Onsager's bound for 20 line charges in a round harmonic trap

20 classical line charges (or point vortices) move in a plane, each of charge q = 1. A pair at distance r has the energy −qq′ ln r, and the trap gives each particle ρ²/2, where ρ is its distance from the centre. Enclose the lowest energy E₀.

Bounds are rounded outwards (lower ones down, upper ones up). Gaps come from the printed bounds.

Onsager's idea is to smear each charge over a disc of radius a. By Newton's theorem that can only lower the repulsions, and it adds the self-energy q²(1/8 − ½ ln a). The result is a charged fluid, whose energy is convex in its density, so it can't lie below the fluid's equilibrium.

The fluid. A layer that encloses the charge y balances at ρ² = y, and adds (y/2)(1 − ln y) per unit charge, whose integral is y²(3/8 − ¼ ln y). Here y runs from 0 to 20, so ρ runs from 0 to 4.4721 and the energy is −149.5732.

Smearing also raises a particle's trap energy by (1/4)qa². The two costs are least at a² = q, when the disc has the fluid's density, and then total q²(3/8 − ½ ln a). So a = 1, and with the unrounded a each particle costs 0.375. Subtracting 7.5000 gives E₀ ≥ −157.074.

The best of 300 numerical descents gives −157.074 ≤ E₀ ≤ −156.950. Its particles lie at these ρ:
fluid | crystal | 2a | median distance to the nearest particle
0.00–4.47 | 1 at 0.003, 6 at 1.87–1.88, 13 at 3.52–3.69 | 2.00 | 1.72

Overlapping discs account for 13.5% of the gap (uncertified, from unrounded values): 35 pairs within 2.00, the closest at 1.68. The rest is the smeared crystal's energy above the fluid's. Relative to Σq² = 20, the gap is 0.62%. Other shapes, each at its best size, do no better:
smearing | lower bound | gap
hollow rings | −158.04 | 5.5%
Gaussian clouds | −157.460 | 2.6%